Bounds from concavity in the Hubbard model on a chain with hexagons and five sites per cell at n = 1/2

Spin-½ electrons move on an infinite one-dimensional lattice with sites A, B, C, D and E in each cell. Each cell's bonds, with the far end's cell offset in brackets, are of four types:
  α: A–C, B–D
  β: A–E, D–E
  γ: B–B(1), C–C(1)
  δ: D–A(1)
Coordination numbers are 3 for A, B, C and D, and 2 for E.

  H = −Σ_bonds t T_ij + Σ_sites U d_i,

with T_ij = Σ_σ (c†_iσ c_jσ + h.c.), n_i = n_i↑ + n_i↓ and d_i = n_i↑ n_i↓. Here t = 1 and U = 8. There are n = 1/2 electrons per site, or 5/2 per cell, and e is the ground-state energy per site. What do energy bounds at other values of U prove about w = ⟨∂H/∂U⟩ per site, in any ground state at U = 8?

Bounds on e and w are rounded outwards (lower ones down, upper ones up). Gaps come from the printed numbers.

Here w = 0.4⟨d_i on A and D⟩ + 0.4⟨d_i on B and C⟩ + 0.2⟨d_i on E⟩, averaged over equivalent terms. The ground state at U = 8 is a trial state at any other U, so e(U) ≤ e(8) + (U − 8)w. A lower bound at a larger U therefore limits w from below, and one at a smaller U from above.

Lower bounds come from Anderson's argument. In a symmetry-averaged state equivalent terms have equal means, so one cell of H − μ Σ n_i has the same mean as any cluster operator h with the same total coefficient for each type of term. That mean is at least the lowest level of h over all particle numbers, or the sum of these if several clusters share h. The equivalent sites are A ~ D and B ~ C. The coefficients are optimized on the sites B0 D0 E0 A1 (I) and B0 B1 D1 B2 (II), and then on B0 C0 D0 E0 A1 C1 E1 C2, there with T_ij and S_i·S_j allowed on further pairs (S_i the spin at i), in 17 s a point. Sites are named by position, so B1 is site B of cell 1. Upper bounds are from matrix-product states of bond dimension up to 56. The gap between the two is given relative to the energy that the upper bound gains over uncorrelated sites, filled at random so as to minimize just the on-site terms. These have energy 0.

At U = 8, with sites numbered from 1 as listed, the coefficients on four sites, at μ = −0.17, round to
  h on I = −1.28 T_12 − 2 T_23 − T_24 + 12.39 d_2 + 2.05 d_4 + 3.03 d_1 + 8 d_3 + 0.96 n_2 − 0.36 n_4 − 0.2 n_1 + 0.17 n_3.
  h on II = −0.72 T_23 − 2(T_12 + T_24)/2 + 1.56 d_3 + 4.7(d_1 + d_4)/2 + 8.27 d_2 − 0.26 n_3 − 0.18(n_1 + n_4)/2 + 0.72 n_2.
With 0, 1, 2, … electrons the lowest levels are about 0.00, −2.16, −3.218, −3.219, −2.06, −0.11, 3.31, 12.38, 26.61 on I; 0.00, −1.35, −2.095, −2.096, −1.48, −0.09, 1.97, 5.75, 15.09 on II. The proved minima give e ≥ [−3.2191 − 2.0956 − 0.17 × 2.5]/5 ≥ −1.148.

At U = 16, the coefficients on four sites, at μ = 0.09, round to
  h on I = −1.34 T_12 − 2 T_23 − T_24 + 24.25 d_2 + 4.65 d_4 + 6.76 d_1 + 16 d_3 + 0.47 n_2 − 0.39 n_4 − 0.27 n_1 − 0.09 n_3.
  h on II = −0.66 T_23 − 2(T_12 + T_24)/2 + 3.1 d_3 + 9.75(d_1 + d_4)/2 + 15.49 d_2 − 0.26 n_3 − 0.27(n_1 + n_4)/2 + 0.36 n_2.
The levels are about 0.00, −2.49, −3.455, −3.461, −1.68, 2.75, 9.50, 25.81, 51.10 on I; 0.00, −1.48, −2.121, −2.121, −1.12, 1.80, 6.31, 11.94, 28.00 on II. The proved minima give e ≥ [−3.4612 − 2.1212 + 0.09 × 2.5]/5 ≥ −1.072. A separate certificate, not shown, has less rounded coefficients, and its own minima over all particle numbers give −1.071.

The table's other lower bounds, including all those on 8 sites, come from separate certificates that are not shown. Unless stated otherwise, what follows uses the better lower bound in each row.
U | lower bound, 4 sites | lower bound, 8 sites | upper bound | gap
0 | −1.407 | −1.179 | – | –
2 | −1.303 | −1.081 | – | –
4 | −1.233 | −1.020 | −0.868 | 18%
6 | −1.184 | −0.982 | – | –
8 | −1.148 | −0.956 | −0.811 | 18%
12 | −1.101 | −0.925 | – | –
16 | −1.071 | −0.907 | −0.773 | 17%
24 | −1.035 | −0.887 | – | –
32 | −1.015 | −0.877 | – | –

The chords from U = 8 are:
  to 0: w ≤ (−0.811 + 1.179)/8 ≤ 0.046
  to 2: w ≤ (−0.811 + 1.081)/6 ≤ 0.045
  to 4: w ≤ (−0.811 + 1.020)/4 ≤ 0.053
  to 6: w ≤ (−0.811 + 0.982)/2 ≤ 0.086
  to 12: w ≥ (−0.925 + 0.811)/4 ≥ −0.029
  to 16: w ≥ (−0.907 + 0.811)/8 ≥ −0.012
  to 24: w ≥ (−0.887 + 0.811)/16 ≥ −0.005
  to 32: w ≥ (−0.877 + 0.811)/24 ≥ −0.003
So −0.003 ≤ w ≤ 0.045, from U = 32 and 2. The trial state has 0.009 (uncertified). With four sites the range is −0.009 to 0.075. The short chord to 12 is not the best, and over so small a step the gap 0.145 amounts to 0.036 in w. The lower limit adds nothing to the obvious w ≥ 0.

At U = 4 the best chords go to 32 and 0: w ≥ (−0.877 + 0.868)/28 ≥ −0.001 and w ≤ (−0.868 + 1.179)/4 ≤ 0.078, against 0.022 in the trial state.
At U = 16 the best chords go to 32 and 4: w ≥ (−0.877 + 0.773)/16 ≥ −0.007 and w ≤ (−0.773 + 1.020)/12 ≤ 0.021, against 0.002 in the trial state.
These two ranges overlap, so they do not prove that w changes at all. Concavity also fills in the table: e(10) is at least the average of −0.956 and −0.925, so at least −0.941, and at most −0.811 + 2 × (0.045) ≤ −0.721.